A rank-one comparison for the transverse-field Ising model on a square with a triangular roof

Each site has a spin ½ with Pauli matrices X, Y, Z, and a string is a product of these. Enclose the lowest eigenvalue E₀ of
  (a) H = −Z₁Z₂ − Z₁Z₄ − Z₁Z₅ − Z₂Z₃ − Z₂Z₅ − Z₃Z₄ − 3X₁ − 3X₂ − 3X₃ − 3X₄ − 3X₅
  (b) H = Z₁Z₂ + 2Z₁Z₄ + 2Z₁Z₅ + Z₂Z₃ + 2Z₂Z₅ + Z₃Z₄ − 3X₁ − 4X₂ − 3X₃ − 4X₄ − 3X₅
  (c) H = −Z₁Z₂ + 2Z₁Z₄ − Z₁Z₅ + 2Z₂Z₃ − Z₂Z₅ + 2Z₃Z₄ − 3X₁ − 3X₂ − 3X₃ − 3X₄ − 4X₅

Bounds, including intermediate ones, are rounded outwards (lower ones down, upper ones up). Percentages come from the rounded numbers as printed.

(a) Write H = T + V, with T the field. Flipping all spins changes neither. In the Z basis and in binary order from all up, with the first spin kept up, V = −6, −2, −2, 2, −2, 2, −2, 2, 0, 0, 4, 4, 0, 0, 0, 0. Adding the two minima gives E₀ ≥ −15 − 6 = −21.

By Perron–Frobenius the ground state is even under that flip, and an even excitation of T's ground state φ reverses at least two X's. In the even sector, T's lowest level is −15 and its next is Δ = 2(3 + 3) = 12 higher, so there T ≥ −3 − 12|φ⟩⟨φ|. With D = V + 12.59, this gives H + 15.59 ≥ D − Δ|φ⟩⟨φ|. As D is positive, the right side is nonnegative just when ⟨φ|D⁻¹|φ⟩ ≤ 1/Δ, and φ weights all configurations equally. Counting equal values of V together, 16⟨φ|D⁻¹|φ⟩ is
  1/6.59 + 4/10.59 + 6/12.59 + 3/14.59 + 2/16.59 ≤ 1.3323 ≤ 16/12,
which proves E₀ ≥ −15.59.

For an upper bound, take these blocks side by side (unnormalized, with Z = 1 on ↑):
  3|↑↑↑⟩ + 2|↑↑↓⟩ + 2|↑↓↑⟩ + 2|↑↓↓⟩ + 2|↓↑↑⟩ + 2|↓↑↓⟩ + 2|↓↓↑⟩ + 3|↓↓↓⟩ on sites 1, 2 and 5, with ⟨X₁⟩ = ⟨X₂⟩ = ⟨X₅⟩ = 20/21, ⟨Z₁⟩ = ⟨Z₂⟩ = 0, ⟨Z₁Z₂⟩ = ⟨Z₁Z₅⟩ = ⟨Z₂Z₅⟩ = 5/21
  6|↑↑⟩ + 5|↑↓⟩ + 5|↓↑⟩ + 6|↓↓⟩ on sites 3 and 4, with ⟨X₃⟩ = ⟨X₄⟩ = 60/61, ⟨Z₃⟩ = ⟨Z₄⟩ = 0, ⟨Z₃Z₄⟩ = 11/61
A term's mean is the product of its parts' means in the blocks. This gives ⟨H⟩ = −5/21 − 5/21 − 5/21 − 11/61 − 3·(20/21) − 3·(20/21) − 3·(60/61) − 3·(60/61) − 3·(20/21) = −6562/427 ≤ −15.3676.

Hence −15.59 ≤ E₀ ≤ −15.3676, a gap of 61% of the trial energy's depth below the lowest level of the field alone (at −15). Numerically (uncertified) E₀ ≈ −15.5634, so the upper bound has 88% of the slack.

(b) Now V = 9, 1, 3, −5, 5, −3, 3, −5, 1, 1, −5, −5, 1, 1, −1, −1. Adding the two minima gives E₀ ≥ −17 − 5 = −22.

In the even sector, T's lowest level is −17 and its next is Δ = 2(3 + 3) = 12 higher, so there T ≥ −5 − 12|φ⟩⟨φ|. With D = V + 13.14, this gives H + 18.14 ≥ D − Δ|φ⟩⟨φ|. Then 16⟨φ|D⁻¹|φ⟩ is
  4/8.14 + 1/10.14 + 2/12.14 + 5/14.14 + 2/16.14 + 1/18.14 + 1/22.14 ≤ 1.3326 ≤ 16/12,
which proves E₀ ≥ −18.14.

For an upper bound, start from the state with X₁ = X₂ = X₃ = X₄ = X₅ = 1. With c = cos θ and s = sin θ, U = exp(iθG/2) has U†PU = cP + i·sPG if P anticommutes with G. Apply U in turn for
  G = Z₁Y₅, c₁ = 24/25, s₁ = −7/25
  G = Z₁Y₄, c₂ = 24/25, s₂ = −7/25
  G = Z₂Y₅, c₃ = 24/25, s₃ = −7/25
Only products of the fixed strings have nonzero means in the starting state, so ⟨Z₁Z₂⟩ = ⟨Z₂Z₃⟩ = ⟨Z₃Z₄⟩ = 0, ⟨Z₁Z₄⟩ = s₂ = −7/25, ⟨Z₁Z₅⟩ = s₁c₃ = −168/625, ⟨Z₂Z₅⟩ = c₁s₃ = −168/625, ⟨X₁⟩ = c₁c₂ = 576/625, ⟨X₂⟩ = c₃ = 24/25, ⟨X₃⟩ = 1, ⟨X₄⟩ = c₂ = 24/25, ⟨X₅⟩ = c₁c₃ = 576/625. This gives ⟨H⟩ = 2·(−7/25) + 2·(−168/625) + 2·(−168/625) − 3·(576/625) − 4·(24/25) − 3 − 4·(24/25) − 3·(576/625) = −17.8448.

Hence −18.14 ≤ E₀ ≤ −17.8448, a gap of 35% of the trial energy's depth below the lowest level of the field alone (at −17). Numerically E₀ ≈ −18.0060, so the upper bound has 55% of the slack.

(c) Now V = 3, 7, −5, −1, −5, −1, −5, −1, 3, 3, −5, −5, 3, 3, 3, 3. Adding the two minima gives E₀ ≥ −16 − 5 = −21.

In the even sector, T's lowest level is −16 and its next is Δ = 2(3 + 3) = 12 higher, so there T ≥ −4 − 12|φ⟩⟨φ|. With D = V + 13.24, this gives H + 17.24 ≥ D − Δ|φ⟩⟨φ|. Then 16⟨φ|D⁻¹|φ⟩ is
  5/8.24 + 3/12.24 + 7/16.24 + 1/20.24 ≤ 1.3324 ≤ 16/12,
which proves E₀ ≥ −17.24.

For an upper bound, start from the state with X₁ = X₂ = X₃ = X₄ = X₅ = 1. Apply U in turn for
  G = Y₂Z₃, c₁ = 24/25, s₁ = −7/25
  G = Z₃Y₄, c₂ = 24/25, s₂ = −7/25
  G = Y₁Z₄, c₃ = 24/25, s₃ = −7/25
Then ⟨Z₁Z₂⟩ = s₁s₂s₃ = −343/15625, ⟨Z₁Z₄⟩ = s₃ = −7/25, ⟨Z₁Z₅⟩ = ⟨Z₂Z₅⟩ = 0, ⟨Z₂Z₃⟩ = s₁ = −7/25, ⟨Z₃Z₄⟩ = s₂ = −7/25, ⟨X₁⟩ = c₃ = 24/25, ⟨X₂⟩ = c₁ = 24/25, ⟨X₃⟩ = c₁c₂ = 576/625, ⟨X₄⟩ = c₂c₃ = 576/625, ⟨X₅⟩ = 1. This gives ⟨H⟩ = 343/15625 + 2·(−7/25) + 2·(−7/25) + 2·(−7/25) − 3·(24/25) − 3·(24/25) − 3·(576/625) − 3·(576/625) − 4 ≤ −16.9476.

Hence −17.24 ≤ E₀ ≤ −16.9476, a gap of 31% of the trial energy's depth below the lowest level of the field alone (at −16). Numerically E₀ ≈ −17.1885, so the upper bound has 82% of the slack.